Four electrons in a triple well, in one dimension

Four electrons (ħ = m = 1) move in the continuum on the whole line, in the potential v(x) = −7 exp(−(x + 2)²/0.5625) − 7 exp(−x²/0.5625) − 6.5 exp(−(x − 2)²/0.5625). They have the softened Coulomb repulsion w(r) = 0.5/√(r² + 1). E is the lowest singlet, and E′ the lowest triplet.

Bounds, including those on v and orbital energies, are rounded outwards (lower ones down, upper ones up). Gaps come from the printed numbers.

Cutting the line at ±7 with Neumann conditions can only lower E, and v ≥ −0.001 outside. With one, two, three or four electrons out there, their repulsion dropped and the rest bounded as below, the energy is at least −14.061 − 0.001 = −14.062, −9.784 − 2 × 0.001 = −9.786, −5.052 − 3 × 0.001 = −5.055 or −4 × 0.001 = −0.004. So a lower bound for |x| < 7 holds on the whole line, up to −14.062.

Inside the cuts, orbitals 1 to 4 have energies of at least −5.052, −4.822, −4.460, −2.071. Dropping w gives E ≥ −2 × 5.052 − 2 × 4.822 = −19.748.

A preliminary trial state gives E ≤ −18.06. Bazley's inequality w ≥ P[P(w + c)⁻¹P]⁻¹P − c holds for any projection P and shift c > 0. If P keeps the orbital products with energy under the cutoff −18.06 + 6c, all others stay at or above −18.06, and a finite matrix gives the bound. Projected singly, the pairs in the orbitals (1,1,2,2), even or odd under exchange, would trade means for harmonic means:
pair | number | ⟨w⟩ | 1/⟨1/(w + 0.2)⟩ − 0.2
(1,1) even | 1 | 0.348 | 0.321
(1,2) odd | 3 | 0.320 − 0.093 ≈ 0.227 | 0.219
(1,2) even | 1 | 0.320 + 0.093 ≈ 0.413 | 0.395
(2,2) even | 1 | 0.336 | 0.301
First order is about −19.748 + 0.348 + 3 × 0.227 + 0.413 + 0.336 ≈ −17.970. The cutoff −16.86 keeps seven singlets and gives −18.084. The best trial state's main configurations in the first eight orbitals have these uncertified weights.
orbitals | energy | in that matrix's lowest state | in the best trial state
(1,1,2,2) | −2 × 5.052 − 2 × 4.822 = −19.748 | 0.7066 | 0.6941
(1,1,2,3) | −2 × 5.052 − 4.822 − 4.460 = −19.386 | 0.2344 | 0.2448
(1,2,2,3) | −5.052 − 2 × 4.822 − 4.460 = −19.156 | 0.0577 | 0.0595
(1,1,3,3) | −2 × 5.052 − 2 × 4.460 = −19.024 | 0.0006 | 0.0004
(1,2,2,4) | −5.052 − 2 × 4.822 − 2.071 = −16.767 | left out | 0.0003
(1,1,2,4) | −2 × 5.052 − 4.822 − 2.071 = −16.997 | 0.0002 | 0.0002
(2,2,3,3) | −2 × 4.822 − 2 × 4.460 = −18.564 | 0.0003 | 0.0002
all others | – | 0.0002 | 0.0005

Rayleigh–Ritz with walls at ±7 gives upper bounds, and gaps are relative to w's effect, 1.68.
c | cutoff | Neumann states | lower | upper | gap | time
0.2 | −16.86 | 7 | −18.084 | −18.063 | 1.3% | 30 ms
0.5 | −15.06 | 25 | −18.0700 | −18.0657 | 0.26% | 40 ms
1 | −12.06 | 113 | −18.06693 | −18.06616 | 0.046% | 60 ms
1.5 | −9.06 | 369 | −18.06643 | −18.06623 | 0.012% | 0.14 s
2 | −6.06 | 939 | −18.066309 | −18.066246 | 0.0038% | 0.53 s
So −18.066309 ≤ E ≤ −18.066246. Removing electrons in turn (the least spin is lowest, by Lieb–Mattis) leaves three electrons in [−14.06029, −14.06021], costing 4.005956 to 4.006099, then two electrons in [−9.78354, −9.78353], costing 4.27667 to 4.27676, then one electron in [−5.05191, −5.05190], costing 4.73162 to 4.73164.

The same method encloses the other states.
state | bound without w (inside the cuts) | main orbitals and weight | lower | upper | minus E
lowest triplet | −19.386 | (1,1,2,3), 95% | −17.920349 | −17.920297 | [0.145897, 0.146012]
lowest quintet | −16.405 | (1,2,3,4), over 99% | −15.008213 | −15.008141 | [3.058033, 3.058168]
The ratio of the quintet's excitation energy to the triplet's lies in [20.943, 20.962].

Other repulsions give:
w | E | E′ − E
0.05/√(r² + 1) | [−19.56868, −19.56867] | [0.33221, 0.33223]
0.125/√(r² + 1) | [−19.30537, −19.30534] | [0.29008, 0.29014]
0.25/√(r² + 1) | [−18.87601, −18.87592] | [0.22767, 0.22783]
0.75/√(r² + 1) | [−17.31340, −17.31311] | [0.11253, 0.11309]